Is there a complete gap above band 3 of a rectangular lattice with plane group p2mm?

An atom in the infinite continuum has H = −∇² + V with

V = 1.5 cos x − cos y − 1.5 cos x cos y.

The coordinates are the phases bᵢ·r of the cell's reciprocal basis, so ∇² = ∂x² + 2∂y², with energies in units of ħ²b₁²/2m. Reciprocal vectors G = (h, j) have integer entries, and |G|² = h² + 2j². Bound Δ = min E₄(k) − max E₃(k), over the whole Brillouin zone of the primitive cell.

Bounds are rounded outwards (lower ones down, upper ones up), and squared distances are rounded up. Percentages and bounds on Δ come from the printed numbers, unless marked “before rounding” or “by slope”.

Term by term V ≥ −(1.5×1 + 1×1 + 1.5×1) = −4, and subdividing the cell proves V ≥ v = −2.01.

Symmetry and time reversal leave 1/4 of the zone, a quadrilateral with corners Γ = (0, 0), X = (1/2, 0), Y = (0, 1/2) and S = (1/2, 1/2), where |k|² ≤ 3/4. Plane waves up to a cutoff give upper bounds. On the rest H(k) ≥ d(G) = (|G| − |k|max)² − 2.01. If every d exceeds 1.8, subtracting Σ V|G⟩⟨G|V/(d − 1.8) over them (Schur) gives a lower matrix, whose levels below 1.8 are lower bounds at every k. Where a coarse search puts the edges, the two matrices give:

G² up to | waves | least d | E₃ at X | E₄ at (0, 3/10)
4 | 11 | (√6 − 0.866)² − 2.01 ≈ 0.5 | ≤ 1.207, no lower bound | ≤ 1.037, no lower bound
11 | 27 | (√12 − 0.866)² − 2.01 ≈ 4.7 | [1.143, 1.159] | [0.981, 0.992]
22 | 51 | (√24 − 0.866)² − 2.01 ≈ 14.3 | [1.153564, 1.153580] | [0.988080, 0.988086]

With 51 waves, the symmetry points and corners show that Δ ≤ 1.005 − 1.153 = −0.148:

k | levels for V = 0 | lower bands, roughly | E₃ | E₄
Γ | 0, 1 (×2), 2 (×2) | −0.75, 0.66 | [0.700, 0.701] | [1.281, 1.282]
X | 1/4 (×2), 9/4 (×6) | −0.73, 0.27 | [1.153, 1.154] | [1.295, 1.296]
Y | 1/2 (×2), 3/2 (×4) | −0.27, −0.26 | [0.900, 0.901] | [1.004, 1.005]
S | 3/4 (×4) | −0.26, −0.20 | [0.413, 0.414] | [1.465, 1.466]

In between, use that H(k) − |k|² is affine in k. Cut the domain into six cells and freeze the three lowest states of each centre. Their top Ritz value is at least E₃ and convex in k, so the corners prove E₃ ≤ 1.244:

corners | top Ritz value there
Γ, Y, (1/4, 1/4) | 1.143, 1.069, 0.574
Γ, (1/4, 0), (1/4, 1/4) | 0.924, 1.082, 0.675
(1/4, 0), X, (1/4, 1/4) | 1.168, 1.244, 0.536
(1/4, 1/4), Y, S | 0.585, 0.971, 0.449
(1/4, 1/4), X, (1/2, 1/4) | 0.523, 1.236, 0.398
(1/4, 1/4), (1/2, 1/4), S | 0.558, 0.393, 0.499

For E₄, cut the domain afresh, and in each cell add to the lower matrix a large multiple of the projector on the centre's three lowest states. That has rank three, so the least eigenvalue μ is still at most E₄. For any point c, μ − |k − c|² is concave in k, so its least value at the corners bounds the whole cell. With rounded entries this gives E₄ ≥ 0.911:

corners | μ there | c | squared distance to c | least difference
Γ, (0, 1/4), (1/4, 1/4) | 1.016, 0.944, 1.220 | (0, 0.2) | 0.080, 0.005, 0.068 | 0.936
Γ, X, (1/4, 1/4) | 0.985, 1.248, 1.290 | Γ | 0, 0.250, 0.188 | 0.985
(0, 1/4), Y, (1/8, 3/8) | 0.940, 0.982, 1.147 | (0, 0.33) | 0.013, 0.058, 0.020 | 0.924
(0, 1/4), (1/8, 3/8), (1/4, 1/4) | 0.911, 1.169, 1.353 | (0, 1/4) | 0, 0.047, 0.063 | 0.911
(1/4, 1/4), Y, S | 1.349, 0.950, 1.379 | Y | 0.188, 0, 0.250 | 0.950
(1/4, 1/4), X, S | 1.351, 1.227, 1.321 | (0.5, 0.2) | 0.068, 0.080, 0.180 | 1.141

Conversely, E₃ ≥ 1.153564 at X and E₄ ≤ 0.987006 at about (0, 0.270), found by the bisection below, so Δ ≤ −0.166558. The slack is the distance to that, as a share of its size. Now bisect the worst cell repeatedly, each half keeping its parent's bound if that is better. Here the corner values and distances aren't rounded. For comparison, the last column uses only that √(E + 2.01) has slope at most 1 in k, with at least as many cells.

cells | max E₃ ≤ | min E₄ ≥ | Δ ≥ | slack | time | Δ ≥, by slope
2 + 2 | 1.318 | 0.744 | −0.574 | 245% | 11 ms | −2.835
6 + 6 | 1.244 | 0.911 | −0.333 | 99.9% | 44 ms | −1.552
24 + 24 | 1.169 | 0.967 | −0.202 | 21% | 0.2 s | −0.649
100 + 100 | 1.15363 | 0.98696 | −0.16667 | 0.067% | 0.9 s | −0.299
400 + 400 | 1.153580 | 0.987001 | −0.166579 | 0.013% | 3.8 s | −0.200

So −0.166579 ≤ Δ ≤ −0.166558, and the bands overlap. Before rounding, the cutoff's uncertainty in the two levels behind the upper bound makes up 96% of this interval. Discarding the cells whose bounds rule them out puts the maximum within 0.0045 of X and the minimum within 0.013 of (0, 0.27), up to symmetry, so the overlap is indirect. The symmetry points and corners alone overestimate Δ by at least 1.004 − 1.154 + 0.1665 = 0.0165.

The same proof at other depths gives:

V scaled by | max E₃ | min E₄ | Δ
0.5 | [1.716, 1.717] | [1.191, 1.192] | [−0.526, −0.524]
1 | [1.153564, 1.153580] | [0.987001, 0.987006] | [−0.166579, −0.166558]
1.5 | [0.573, 0.574] | [0.705, 0.706] | [0.131, 0.133]
2 | [0.174, 0.175] | [0.132, 0.136] | [−0.043, −0.038]